Quantum free energy of a crystal with the diatomic honeycomb structure at T = 1/4

An infinite planar crystal has lattice vectors (1, 1) and (−1, 2) along two unit axes at 60°, with A of mass 1 at (0, 0) and B of mass 3 at (1, 0). Each pair along a unit vector n has energy ½κ(n·(u − u′))² in its in-plane displacements, with κ = 6 at distance 1 and κ = 1 at distance √3. With ħ and Boltzmann's constant 1, bound W, the excess of the quantum over the classical free energy per mode.

Bounds are rounded outwards (lower ones down, upper ones up), and the gaps between them come from the printed numbers.

W is the mean of g = T ln(sinh y/y), y = 2√x, over the eigenvalues x = ω² of D, the matrix of force constants with each row divided by the mass of its site. As a sum of T ln(1 + x/ν²) over Matsubara frequencies ν, g(x) has derivatives of alternating sign. Since (a − b)² ≤ 2a² + 2b² for each spring, x is at most twice the highest ω² of one atom with the rest clamped, so x ≤ 24.

Site A has three springs of 6 to mass 3 and six springs of 1 to mass 1, so its own block of D has eigenvalues 12, 12 and it adds to tr D² 2×12² + 3×12 + 6×1 = 330.
Site B has three springs of 6 to mass 1 and six springs of 1 to mass 3, so its own block of D has eigenvalues 4, 4 and it adds to tr D² 2×4² + 3×12 + 6×1/9 = 206/3.

For k = 0, 1, …, the moments mₖ = ⟨xᵏ⟩ begin 1, 8, 299/3, 24433/18, 682207/36, 28880999/108. The means of (24 − x)xᵏ begin 16, 277/3, 18623/18, 490577/36, 20237905/108.

A Gauss, Radau or Lobatto rule replaces the spectrum by a few weighted nodes with the same moments up to order K, fixing none, one or both ends of x's range as nodes. The others are the roots of a polynomial that is orthogonal under the weight which vanishes at those ends. The rule integrates a Hermite interpolant of g, whose remainder has one sign, so rules with a node at 0 give lower bounds and the others upper bounds.
K = 1: Lobatto gives (2/3) g(0) + (1/3) g(24), so W ≥ 0.568.
   Gauss gives g(8), so W ≤ 0.808.
K = 2: Radau gives (107/299) g(0) + (192/299) g(299/24), so W ≥ 0.708.
   Radau gives (768/875) g(277/48) + (107/875) g(24) ≈ 0.558 + 0.209, so W ≤ 0.767.
K = 3: Lobatto gives 0.3233 g(0) + 0.64403 g(11.205) + 0.03265 g(24) ≈ 0 + 0.6602 + 0.0557, so W ≥ 0.715.
   Gauss, from the roots of 642x² − 10081x + 16662, gives 0.48755 g(1.8772) + 0.51245 g(13.825) ≈ 0.126 + 0.607, so W ≤ 0.733.
K = 4: Radau, from the roots of 149958x² − 2643051x + 7484095, gives 0.171764 g(0) + 0.347582 g(3.5444) + 0.480654 g(14.081) ≈ 0 + 0.1517 + 0.5763, so W ≥ 0.7280.
   Radau, from the roots of 1300590x² − 19845831x + 30426679, gives 0.4724 g(1.729) + 0.52339 g(13.530) + 0.004239 g(24) ≈ 0.11391 + 0.61078 + 0.00723, so W ≤ 0.7320.

Gaps are relative to the last row's midpoint, W ≈ 0.730, and some odd K are skipped.
K | W ≥ | W ≤ | gap/W
5 | 0.7287 | 0.7305 | 0.25%
6 | 0.72944 | 0.73016 | 0.099%
7 | 0.72954 | 0.72985 | 0.042%
8 | 0.729772 | 0.729833 | 0.0084%
10 | 0.729788 | 0.729802 | 0.0019%
12 | 0.7297934 | 0.7297949 | 0.00021%
13 | 0.72979360 | 0.72979425 | 8.9×10⁻⁵%
These rules and 18 exact moments took 0.2 s. The Wigner–Kirkwood series begins 4/3 − 299/135 + 195464/25515 − 1364414/42525 ≈ −25.31, with growing terms. At K = 8, knowing only x ≤ 48 gives W ≤ 0.729838, and having no ceiling W ≤ 0.729844, which multiply the gap by 1.1 and 1.2.

The derivatives of √x alternate too, so the K = 13 rules put the zero-point energy per mode at 1.2672 ≤ ⟨ω⟩/2 ≤ 1.2705.